Bounds on ground-state correlations in the extended Hubbard model on a branched chain with three sites per cell at n = 2/3

Spin-½ electrons move on an infinite one-dimensional lattice with sites A, B and C in each cell. Each cell's bonds, with the far end's cell offset in brackets, are of two types:
  α: A–C, B–C
  β: C–C(1)
Coordination numbers are 1 for A and B, and 4 for C.

  H = Σ_bonds [−t T_ij + V n_i n_j] + Σ_sites U d_i,

with T_ij = Σ_σ (c†_iσ c_jσ + h.c.), n_i = n_i↑ + n_i↓ and d_i = n_i↑ n_i↓. Here t = 1, V = 1 and U = 2. There are n = 2/3 electrons per site, or 2 per cell, and e is the ground-state energy per site. What can be proved about ⟨d(A0)⟩ and ⟨T(C0,C1)⟩ and about other local means, in any ground state averaged over the translations and point symmetries of H? Sites are named by position, so B1 is site B of cell 1.

Bounds and proved ranges are rounded outwards (lower ends down, upper ends up), and a tiny safety margin can shift even round values. Percentages and ratios come from the printed numbers.

Averaging also over spin rotations changes none of the means bounded here. The state's expectation values (moments) have the given density, and obey four more kinds of constraint. Minimizing and maximizing a mean over all symmetric moments that do so is a semidefinite program, whose dual certifies the range.

Positivity: ⟨O†O⟩ ≥ 0 for every O on one bond, and for all linear combinations of the following. Operators are taken from windows: those of radius 0 to 2, counted in bonds, around the sites C0 C1 hold 2, 8 and 14 sites. The largest supplies c_i; b_i. That of radius 1 supplies S_i; {n_i, n_i²}; c_i c_i; c†_i c_j; c_i c_j; ñ_i c_j; S_i c_j; c†_i c_j c_j; S_i S_j; S_i c_l. Here a pair i, j is a bond; l is two bonds from i; ñ_i = n_i − 1; b_iσ = (2n_i,−σ − 1)c_iσ; S is the spin. Adjoints and all spin components are included. These involve 788 moments and give e ≥ −0.54960.

Energy: a ground state lies below every trial state. Uncorrelated sites, filled at random so as to minimize just the on-site terms, have energy 4/9. A Hartree–Fock state (local spins up to 0.30, hardly any net spin) gives e ≤ −0.48427. Matrix-product states of bond dimension 16, 40 and 100 give e ≤ −0.54031, −0.54131 and −0.54134. So the moments' energy is held below −0.54134.

Stationarity: ⟨[H, O]⟩ = 0 for every number-conserving O. A search among O of low degree gave 15 independent equations with no new moments, raising the bound to −0.54944. An example follows. We write X_ij = Σ_σ (c†_iσ c_jσ + h.c.) n_i,−σ.
O = Σ_σ c†_iσ c_jσ − h.c., with i = C0, j = A0, gives after merging equivalent terms
  −2⟨n(A0)⟩ + 2⟨n(C0)⟩ − ⟨T(A0,B0)⟩ − ⟨X(A0,C0)⟩ + ⟨X(C0,A0)⟩ − 2⟨T(A0,C1)⟩ + ⟨n(A0) T(B0,C0)⟩ + 2⟨n(C1) T(A0,C0)⟩ = 0.
From the best trial state's unrounded means these terms are about −1.458, 1.084, −1.051, −0.208, 0.318, −0.299, 0.551 and 1.063, which cancel to three decimals. Without stationarity, the moments found at the lowest and highest ⟨d(A0)⟩ make it 0.20 and −0.26.

Stability: the state is a ground state of H − μN for some chemical potential μ, so ⟨O†[H − μN, O]⟩ ≥ 0. This is imposed for linear combinations of one-site operators from the window of radius 1. Since μ is unknown, they have to conserve N. For Hermitian O it is the sum rule ⟨[O, [H, O]]⟩ ≥ 0:
  O = d(A0) gives ⟨X(A0,C0)⟩ ≥ 0;
  O = n(A0) gives ⟨T(A0,C0)⟩ ≥ 0.

The table has the proved ranges as constraints are added, and then as some are weakened again.
constraints | ⟨d(A0)⟩ | ⟨T(C0,C1)⟩ | seconds
single bonds and energy | 0.0000 to 0.2770 | −0.213 to 2.000 | 0.1
positivity and energy | 0.0119 to 0.0540 | 0.278 to 0.559 | 8
+ stationarity | 0.0248 to 0.0408 | 0.343 to 0.476 | 7
+ stability | 0.0248 to 0.0408 | 0.343 to 0.476 | 6
all four, with the mean-field ceiling −0.48427 | 0.0112 to 0.0877 | 0.198 to 0.637 | 6
no energy ceiling | 0.0000 to 0.4341 | −0.001 to 1.334 | 6
no energy ceiling and no stability | 0.0000 to 0.4341 | −1.334 to 1.334 | 7
For ⟨d(A0)⟩, stationarity narrows the range by 62%. With no ceiling it is 27 times as wide. For ⟨T(C0,C1)⟩, stationarity narrows the range by 53%. With no ceiling it is 10 times as wide, and there stability cuts 50% of the range.

With all constraints, and P_ij = c†_i↑ c†_i↓ c_j↓ c_j↑ + h.c., the proved ranges are these, beside uncertified values.
mean | bonds apart | proved range | best trial state | mean field
⟨n(A0)⟩ | 0 | 0.712 to 0.739 | 0.729 | 0.741
⟨n(C0)⟩ | 0 | 0.523 to 0.576 | 0.542 | 0.519
⟨d(A0)⟩ | 0 | 0.0248 to 0.0408 | 0.0311 | 0.0458
⟨d(C0)⟩ | 0 | 0.066 to 0.099 | 0.076 | 0.067
⟨T(C0,C1)⟩ | 1 | 0.343 to 0.476 | 0.402 | 0.413
⟨T(A0,C0)⟩ | 1 | 1.016 to 1.110 | 1.081 | 1.024
⟨T(A0,B0)⟩ | 2 | 0.832 to 1.105 | 1.051 | 0.829
⟨S(A0)·S(C0)⟩ | 1 | −0.138 to −0.108 | −0.125 | −0.091
⟨S(C0)·S(C1)⟩ | 1 | −0.040 to 0.003 | −0.016 | −0.016
⟨S(A0)·S(B0)⟩ | 2 | −0.379 to −0.232 | −0.357 | −0.156
⟨S(A0)·S(C1)⟩ | 2 | −0.022 to 0.013 | −0.002 | −0.003
⟨n(C0) n(C1)⟩ | 1 | 0.159 to 0.259 | 0.228 | 0.248
⟨n(A0) n(C0)⟩ | 1 | 0.190 to 0.234 | 0.217 | 0.222
⟨n(A0) n(C1)⟩ | 2 | 0.382 to 0.500 | 0.417 | 0.381
⟨n(C0) n(C2)⟩ | 2 | 0.168 to 0.495 | 0.302 | 0.269
⟨P(C0,C1)⟩ | 1 | −0.029 to 0.062 | 0.017 | 0.021

The sign of the spin correlation is antiferromagnetic for ⟨S(A0)·S(C0)⟩ and ⟨S(A0)·S(B0)⟩, and left open for ⟨S(C0)·S(C1)⟩ and ⟨S(A0)·S(C1)⟩. The ranges prove, for instance, ⟨n(A0)⟩ > ⟨n(C0)⟩, ⟨d(C0)⟩ > ⟨d(A0)⟩, ⟨T(A0,C0)⟩ > ⟨T(C0,C1)⟩ and ⟨S(C0)·S(C1)⟩ > ⟨S(A0)·S(C0)⟩. They exclude the mean-field value of 7 of these means. The energy itself is known to 0.82% of the 0.98578 gained over the uncorrelated sites: −0.54944 ≤ e ≤ −0.54134.